Heat-bath dynamics of the paths of a 3-state Markov chain

A doubly infinite sequence of the letters a, b, c is a stationary Markov chain, whose transition matrix is [[2,2,1], [1,1,3], [1,4,0]]/5. At rate 1 each site is redrawn given all the others. Bound the generator's gap Δ in equilibrium.

All bounds are rounded outwards (lower ones down, upper ones up). The percentage width comes from the printed bounds, as does the percentage after “at least”, which is rounded down.

Minus the generator is H = Σhᵢ, with projectors hᵢ = 1 − (conditional average over site i). In each context, with a dot for that site, the odds of a:b:c are
4:2:1 in a·a
2:1:2 in a·b
1:3:0 in a·c b·c
2:1:3 in b·a
2:1:12 in b·b
1:2:0 in c·a c·b
1:12:0 in c·c
The moves connect all fillings of 2 or more sites, so only constants are invariant.

Path coupling gives Δ ≥ κ if a one-site difference between two copies always heals faster, by κ, than it spreads. The same update rule extends to forbidden configurations, so the copies may pass through those. The difference heals at rate 1, and spreads at the total variation by which it shifts a neighbour's law. When the site beyond is a, b, c, that is:
difference | left | right | worst total
a/b | 9/35, 3/10, 0 | 5/14, 2/5, 0 | 7/10
a/c | 13/28, 7/12, 10/39 | 8/21, 7/15, 9/52 | 21/20
b/c | 11/20, 4/5, 10/39 | 1/2, 4/5, 9/52 | 8/5
So κ = 1 − 8/5 = −3/5, which fails.

On 2 free sites (in parentheses) between fixed ones, the slowest blocks of H are
b(aa,ab,ac,ba,bb,bc,ca,cb)a: [[460,−120,−60,−70,0,0,−210,0], [−240,664,−60,0,−28,0,0,−336], [−240,−120,675,0,0,−315,0,0], [−140,0,0,630,−70,−210,−210,0], [0,−56,0,−140,742,−210,0,−336], [0,0,−105,−140,−70,315,0,0], [−140,0,0,−70,0,0,490,−280], [0,−56,0,0,−28,0,−140,224]]/420, characteristic polynomial x(x − 2)³(1680x⁴ − 6720x³ + 9398x² − 5356x + 1023), eigenvalues 0, 0.396, 0.798, 1.20, 1.60, …
b(aa,ab,ac,ba,bb,bc,ca,cb)b: [[76,−12,−24,−10,0,0,−30,0], [−24,100,−24,0,−4,0,0,−48], [−24,−12,81,0,0,−45,0,0], [−20,0,0,102,−4,−48,−30,0], [0,−8,0,−8,112,−48,0,−48], [0,0,−15,−8,−4,27,0,0], [−20,0,0,−10,0,0,70,−40], [0,−8,0,0,−4,0,−20,32]]/60, characteristic polynomial x(x − 2)³(300x⁴ − 1200x³ + 1624x² − 848x + 129), eigenvalues 0, 0.254, 0.827, 1.17, 1.75, …

A short certificate, checked exactly, is M = 0.25{h₁,h₂} + 0.51{h₂,h₃} + 0.24{h₃,h₄} + 0.5{h₁,h₃} + 0.5{h₂,h₄} + {h₁,h₄} + ΣᵢΣ_P aᵢ(P) Pᵢ ≥ 0, where h = ΣP, with one projector P for each context:
context | a₁, a₂, a₃, a₄ | 1 − Σa
a·a | 0.15, 0.35, 0.3, 0.14 | 0.06
a·b | 0.08, 0.34, 0.39, 0.13 | 0.06
a·c | 0.2, 0.4, 0.25, 0.09 | 0.06
b·a | 0.16, 0.37, 0.32, 0.09 | 0.06
b·b | 0.08, 0.37, 0.38, 0.11 | 0.06
b·c | 0.22, 0.4, 0.3, 0.02 | 0.06
c·a | 0.1, 0.35, 0.38, 0.11 | 0.06
c·b | 0.05, 0.4, 0.39, 0.1 | 0.06
c·c | 0.2, 0.35, 0.3, 0.09 | 0.06
The anticommutators have total weight 1 at each distance up to 3, as in H², and farther terms commute and have products ≥ 0. So the translates of M add up to at most H² − 0.06H, and Δ ≥ 0.06.

The transfer matrix on a, b, c is [[2,2,1], [1,1,3], [1,4,0]]/5. From (5x + 3)(5x − 1)(x − 1) = 0 its top eigenvalue is 1, with left vector (4, 7, 5) and right (1, 1, 1). So P(aa) = 1/10, P(ab) = 1/10, P(ac) = 1/20, P(ba) = 7/80, P(bb) = 7/80, P(bc) = 21/80, P(ca) = 1/16, P(cb) = 1/4.

Upper bounds. A test function Σₓe^(ikx)uₓ gives Δ ≤ f/S, its Dirichlet form over its variance, per site. Below, [w] is 1 where the string w occurs and 0 elsewhere. For u = [b] − [c] at k = π, f sums probability × rate × |change|² over one direction of each move that contributes: a(b→a)a 1/50 × 4/7 × 1; a(b→a)b 1/50 × 2/5 × 1; a(b→a)c 3/50 × 1/4 × 1; a(c→a)a 1/100 × 4/7 × 1; a(c→a)b 1/25 × 2/5 × 1; a(c→b)a 1/100 × 2/7 × 4; a(c→b)b 1/25 × 1/5 × 4; b(b→a)a 7/400 × 1/3 × 1; b(b→a)b 7/400 × 2/15 × 1; b(b→a)c 21/400 × 1/4 × 1; b(c→a)a 21/400 × 1/3 × 1; b(c→a)b 21/100 × 2/15 × 1; b(c→b)a 21/400 × 1/6 × 4; b(c→b)b 21/100 × 1/15 × 4; c(b→a)a 1/20 × 1/3 × 1; c(b→a)b 1/20 × 1/3 × 1; c(b→a)c 3/20 × 1/13 × 1. S is the Fourier sum of the covariances at all distances, and both come from unrounded values. The best few distinct bounds from each length of string, with k the best multiple of π/2 or π/3 for each u:
u | mean | covariance at distance 0, 1, … | k | S | f | Δ ≤
[b] | 7/16 | 63/256, −133/1280, 91/1280 | π | 77/96 | 0.134 | 0.168
[c] | 5/16 | 55/256, −25/256, 83/1280 | π | 35/48 | 0.101 | 0.139
[a] − [c] | −1/16 | 143/256, −21/1280, 471/6400 | π | 29/32 | 0.403 | 0.445
[b] − [c] | 1/8 | 47/64, −141/320, 423/1600 | π | 47/16 | 0.302 | 0.103
[bc] | 21/80 | 1239/6400, −441/6400, 0.0571 | π | 483/800 | 0.108 | 0.179
[cb] | 1/4 | 3/16, −1/16, 23/400 | π | 7/12 | 1081/9750 | 0.191
[bcb] | 21/100 | 0.166, −441/10000, 567/10000 | π | 1239/2500 | 0.127 | 0.257
[cbc] | 3/20 | 51/400, −9/400, 99/2000 | π | 39/100 | 0.1189 | 0.305
Optimizing u on 2, 3, 4, 5, 6 sites (5, 14, 38, 104, 284 parameters, 0.5 s) gives Δ ≤ 0.102, 0.0940, 0.0936, 0.0936, 0.0936 at k = π.

Lower bounds. Let εₘ be the least nonzero level of m consecutive terms with the worst fixed boundary. Terms more than 1 apart commute, so their products are ≥ 0, and ‖h‖ ≤ 1. Squaring the block and adding its translates, as Knabe did, then gives Δ ≥ (mεₘ − 1)/(m − 1), which no length below makes positive. Gosset and Mozgunov's weights j(m + 1 − j) on the terms give (35/32)(ε₅ − 1/7) at m = 5. More flexibly, a semidefinite program makes Σᵢⱼhᵢhⱼ/(m − |i − j|) − γΣhᵢ/m + Y⊗1 − 1⊗Y ≥ 0 on the block, where Y acts on the excited states of m − 1 terms, within each class of strings that they connect. Over all translates Y cancels and only distant products are missing, so H² ≥ γH and Δ ≥ γ.
m | largest matrix | εₘ ≥ | that boundary | Gosset–Mozgunov | unknowns in Y | γ | seconds
2 | 8 | 0.2538 | b…b | none | 17 | fails (≈ −0.14) | 0.03
3 | 22 | 0.2368 | b…b | none | 178 | 0.0482 | 0.09
4 | 60 | 0.1803 | b…b | none | 1470 | 0.0871 | 2
5 | 164 | 0.1676 | b…b | 0.0270 | – | not run | 0.08

What mattered at m = 4. Each version of that inequality is limited by a worst block state (uncertified), whose products at distance 0, 1, … add up to about the best γ, in units of its energy. With Y = 0 it has 19, 32, 31, 18% of its energy on successive terms, whereas Y forces equal shares.
version | % of its energy in the leading contexts | products by distance | γ
Y = 0 | b·b: 32, b·a: 24, a·b: 21, a·a: 6, the rest: 17 | 1.000, −1.116, 0.039, 0.001 | none
no products beyond distance 1 | b·a: 26, b·b: 23, a·b: 21, a·a: 15, the rest: 15 | 1.000, −1.016 | none
full | b·b: 26, b·a: 24, a·b: 21, a·a: 11, the rest: 18 | 1.0000, −0.9387, 0.0253, 0.0005 | 0.0871

So 0.0871 ≤ Δ ≤ 0.0936, a width of 6.9% of the upper bound. The level ε₅ exceeds Δ by at least 79%.